The dipole moment μ_y of HSCl from density matrices under an energy cap

HSCl lies in the yz plane, with z pointing from S to Cl and H on the +y side. It has S–H = 1.36 Å, S–Cl = 2.09 Å and ∠HSCl = 95°. Ĥ is the Coulomb Hamiltonian of 12 electrons (22 more are frozen) in 8 orbitals: 10a′² 11a′² 12a′² 3a″² 13a′² 4a″² of Hartree–Fock (RHF) in cc-pVDZ, and the 2 virtual combinations closest to the STO-3G space. Its rounded integrals define a finite-basis problem, not the continuum one. Energies are in mEh, with totals counted from E(RHF) = −857.599 Eh. The Fock levels are 10a′ −940 (59% on S), 11a′ −600 (47% on S), 12a′ −526 (55% on Cl), 3a″ −512 (74% on Cl), 13a′ −457 (77% on Cl), 4a″ −384 (72% on S), 14a′ 148 (61% on S) and 15a′ 367 (51% on H). Percentages are uncertified weights of orbitals on atoms and, below, of vectors in excitations i → a of the RHF determinant (only the largest are listed).

ψ is the lowest of 184 ¹A′ states (in Cs), and A is the dipole moment μ_y, Σqy over all charges q, about the centre of nuclear charge (in D). Operators are projected on these states. Enclose ⟨A⟩ in ψ by semidefinite programs over the 616 elements of the one- and two-electron density matrices, given the electron number N, the spin S and an upper bound U on the energy. Bounds are rounded outwards. Widths are taken from the printed bounds; other table entries, intermediate steps and diagnostics use unrounded values.

The one-electron matrix of A has the rounded eigenvalues −6.57, −2.12, −0.15, 0.08, 0.19, 0.2, 0.7, 2.78, and the frozen electrons add 3.83. Filling the unrounded ones from either end with 6 pairs gives A₋ = −13 ≤ A ≤ A₊ = 11.5. Shell by shell, RHF gives 3.832 (frozen electrons) − 2×0.917 (10a′) − 2×1.258 (11a′) + 2×0.582 (12a′) + 2×0.163 (3a″) − 2×0.037 (13a′) + 2×0.107 (4a″) ≈ 1.11. Every state has ⟨O†O⟩ ≥ 0 for O ~ aa (D), a†a† (Q) and a†a (G), and ⟨O†O + OO†⟩ ≥ 0 for aaa (T1). For O ~ a†a that keep its spin and spatial symmetry, the eigenstate ψ also obeys 16 Brillouin equations ⟨[Ĥ, O]⟩ = 0 (B) and, being the lowest, stability, ⟨[O†, [Ĥ, O]]⟩ ≥ 0 (St). So ⟨A⟩ lies between the extremes of A over all density matrices that pass these tests and have ⟨Ĥ⟩ ≤ U; no gap is needed. With U = −35.80, from full CI, verified dual solutions give these intervals, whose widths are in units of 0.123, the distance from RHF's 1.115 to the uncertified true 0.992:
conditions | largest block | seconds | energy ≥ | ⟨A⟩ | width
D and occupations ≤ 2 | 24 | 0.38 | −6682 | [−13.0, 11.5] | 200
DQ | 24 | 0.73 | −66 | [−0.9, 2.6] | 28
DQG | 40 | 2.1 | −37.2 | [0.61, 1.37] | 6.2
DQG + B | 40 | 1.9 | −37.2 | [0.92, 1.05] | 1.1
DQG + T1 | 94 | 8.3 | −36.70 | [0.68, 1.29] | 5.0
DQG + T1 + B | 94 | 8.0 | −36.70 | [0.937, 1.033] | 0.78

B removes 83% of the DQG width. It cannot raise the energy bound, since the relaxed set is closed under orbital rotations. T1 takes the distance from that bound to U from 1.4 to 0.9, for which a square-root law predicts a width of 0.76×√(0.9/1.4) ≈ 0.6; it is 0.61. Keeping occupations between 0 and 2, DQG + B gives [0.91, 1.06] without D, [0.41, 1.19] without Q and [0.43, 1.19] without G.

On states of this N and S, with the squares O†O sorted by O's spin, the DQG certificates read, with rounded multipliers, A − 0.61 ⪰ 0.139(U − Ĥ) + squares, whose mean in ψ includes 60% from singlet G, 14% from singlet Q and 14% from triplet G; and 1.37 − A ⪰ 0.135(U − Ĥ) + squares, whose mean in ψ includes 60% from singlet G, 16% from triplet G and 11% from singlet Q. DQG's extreme one-electron density matrices (uncertified) differ most in:
element | of A | at the minimum | in ψ | at the maximum
11a′–15a′ | 2.78 | −0.055 | −0.010 | 0.036
13a′–15a′ | 1.42 | −0.042 | −0.014 | 0.016
12a′–15a′ | 0.77 | −0.025 | −0.009 | 0.007
13a′–14a′ | 0.27 | −0.009 | 0.001 | 0.012
The minimum has |⟨[Ĥ, O]⟩| = 80 for the rotation of 11a′ into 15a′, and a violated doublet T1 condition, led by a(11a′) a(11a′) a(15a′). The maximum has |⟨[Ĥ, O]⟩| = 80 for the rotation of 11a′ into 15a′, and a violated doublet T1 condition, led by a(11a′) a(11a′) a(15a′).

Looser caps give these intervals, beside the extremes over genuine states under the same cap:
cap U | all ¹A′ states (uncertified) | DQG | DQG + B | DQG + B + St
none | – | [−13.0, 11.5] | [−9.0, 5.3] | [−6.6, 3.1]
0 (RHF) | [−1.0, 2.8] | [−1.1, 2.9] | [0.54, 1.28] | [0.54, 1.27]
−35.1 (CISD) | [0.72, 1.26] | [0.52, 1.45] | [0.91, 1.06] | [0.91, 1.06]
−35.80 (full CI) | [0.970, 1.014] | [0.61, 1.37] | [0.92, 1.05] | [0.92, 1.05]

Under the RHF and CISD caps, DQG + B gives a narrower interval than perfect knowledge of which density matrices belong to states would. With no cap, B and St leave 40% of DQG's interval, and B alone 58%. The RHF value, 1.1149, is first excluded by DQG + B, and DQG + T1 + B proves that correlation in this space lowers ⟨A⟩ by 0.081 to 0.178 D. ⟨A⟩ is positive, as DQG is the first to prove.